From density inequalities to an energy bound: Cf²¹⁺

The californium ion Cf²¹⁺ has 77 electrons and a fixed nucleus, with H = Σᵢ(−½∇ᵢ² − 98/rᵢ) + W (continuum, nonrelativistic, atomic units), where W sums 1/rᵢⱼ over 2926 pairs. A state with density ρ has kinetic energy T ≥ K∫ρ^(5/3) with K = 2.235 (Lieb–Thirring, with Frank, Hundertmark, Jex and Nam's constant), and ⟨W⟩ ≥ D(ρ) − C∫ρ^(4/3) with C = 1.68 (Lieb–Oxford), where D is the Hartree energy. Use them to bound Cf²¹⁺'s lowest energy E.

Bounds are rounded outwards (lower ones down, upper ones up). Gaps and percentages come from the printed numbers.

The Hartree–Fock determinant [Xe] 4f¹⁴ 5d⁹ ²D gives E ≤ −29674. It has T = 29674 against K∫ρ^(5/3) = 22100, and a repulsion 461 below its Hartree energy against the allowance C∫ρ^(4/3) = 1010 (ρ spherically averaged). So Lieb–Thirring gives away 7574, or 26% of T, and Lieb–Oxford 549.

Without W, Lieb–Thirring gives E ≥ −1.471 × 98² × 77^(1/3) ≥ −60103, where the exact shells give −98²(2/2 + 8/8 + 18/18 + 32/32 + 17/50) ≥ −41682. To keep W, use D(ρ) ≥ ∫Vρ − D(σ), which drops D(ρ − σ) ≥ 0. Here σ is a sum of Gaussians of charges q and radii a, with the potential V = Σq erf(r/a)/r. Then E ≥ 77μ − D(σ) + ∫min[Kρ^(5/3) − Cρ^(4/3) − (98/r − V + μ)ρ], minimized over ρ at each point. With (q, a) = (1.4, 0.0072), (8.4, 0.034), (25.5, 0.11), (41.1, 0.31) and μ = −26, E ≥ −44890. That is still 3208 below the bare shells.

Instead, apply Lieb–Thirring only to a share ε of T, just to tame the concave term, and keep the rest exact. As f(ρ) = εKρ^(5/3) − Cρ^(4/3) ≥ −C²ρ/(4εK), that costs about εT + 77C²/(4εK) = 29674ε + 24.3/ε, which suggests ε ≈ 0.029. The full bound is best at ε = 0.028, which leaves 77 electrons in h = −0.486∇² − 98/r + V − C²/(0.112K), a shift of about 11.3. Then (q, a) = (1.2, 0.0086), (4.9, 0.033), (14, 0.088), (32, 0.23), (25, 0.54) gives D(σ) ≤ 10296.57 (the unrounded sum of self-energies near 66.8, 290, 889, 1776, 462 and cross terms near 195, 214, 188, 62.7, 824, 761, 255, 2053, 722, 1538) and, per electron, the lower bounds 1s² −4321.07, 2s² −776.47, 2p⁶ −752.35, 3s² −218.38, 3p⁶ −206.70, 3d¹⁰ −185.09, 4s² −76.08, 4p⁶ −70.66, 4d¹⁰ −60.60, 4f¹⁴ −46.66, 5s² −36.91, 5p⁶ −34.68, 5d⁹ −30.70, so E ≥ −20630.60 − 10296.57 ≥ −30928.

A better line under f is a tangent to its convex envelope g, taken at the local value of σ: f(ρ) ≥ g(σ) + g′(σ)(ρ − σ). For ε = 0.041, g = f above ρ = (C/(2εK))³ = 770, where the determinant has about 21 electrons. Now h = −0.4795∇² − 98/r + V + g′(σ), with (q, a) = (0.14, 0.0044), (1.2, 0.01), (5.1, 0.035), (14, 0.09), (32.2, 0.23), (24.6, 0.54). The tables give its terms at a few radii (adding V's parts as rounded), and then its filled levels beside the unscreened ones.

r | σ | V | g′(σ)
0.01 | 105000 | 14 + 101 + 160 + 175 + 158 + 51 = 659 | 234
0.03 | 13900 | 5 + 40 + 132 + 169 + 157 + 51 = 554 | 34.4
0.1 | 1430 | 1 + 12 + 51 + 124 + 149 + 51 = 388 | −5.85
0.3 | 107 | 0.5 + 4.0 + 17.0 + 46.7 + 100.3 + 46.6 = 215.1 | −7.70
1 | 0.909 | 0.1 + 1.2 + 5.1 + 14.0 + 32.2 + 24.4 = 77.0 | −7.70

subshell | electrons | −98²/(1.918n²) | determinant's orbital energy | level ≥
1s | 2 | −5007 | −4254 | −4174.45
2s | 2 | −1252 | −769 | −756.90
2p | 6 | −1252 | −745 | −736.02
3s | 2 | −556 | −213 | −212.20
3p | 6 | −556 | −202 | −201.71
3d | 10 | −556 | −180 | −181.88
4s | 2 | −313 | −69.7 | −71.83
4p | 6 | −313 | −64.1 | −66.75
4d | 10 | −313 | −53.7 | −57.10
4f | 14 | −313 | −39.3 | −43.45
5s | 2 | −200 | −28.1 | −33.16
5p | 6 | −200 | −25.7 | −31.03
5d | 9 | −200 | −21.2 | −27.16

With D(σ) ≤ 10398.85 (the unrounded sum of self-energies near 1.78, 57.4, 296, 869, 1798, 447 and cross terms near 17.4, 22.8, 24.5, 22.1, 7.20, 190, 209, 189, 61.7, 834, 796, 262, 2060, 710, 1523) and ∫[σg′(σ) − g(σ)] ≤ 345.01, E ≥ −19952.68 − 10398.85 − 345.01 ≥ −30697. Other shares, with σ refitted, give:

ε | constant shift: E ≥ | tangent: E ≥ | gain
0.01 | −31943 | −31935 | 8
0.02 | −31029 | −30954 | 75
0.08 | −32062 | −30895 | 1167
0.2 | −36643 | −31884 | 4759

Evaluating each step in the determinant splits the gap (uncertified):

step | constant, ε = 0.028 | tangent, ε = 0.041
Lieb–Oxford | 549 | 549
Lieb–Thirring on εT | 212 | 311
replacing f by a line | 477 | 152
D(ρ − σ) | 2 | 3
the rest (orbital relaxation, mesh and rounding) | 14 | 8

The pointwise, constant and tangent bounds miss the determinant by 51%, 4.2% and 3.4% of its energy. In the last, Lieb–Oxford causes 54% of the gap. The bound −30697 closes 91% of the bare shells' gap. Onsager's smearing, which needs no share of T, gives the best bound, E ≥ −30119. The pointwise, constant and tangent bounds took 0.4, 1 and 6 seconds, but the constant one started from the σ of Onsager's bound, which took 4.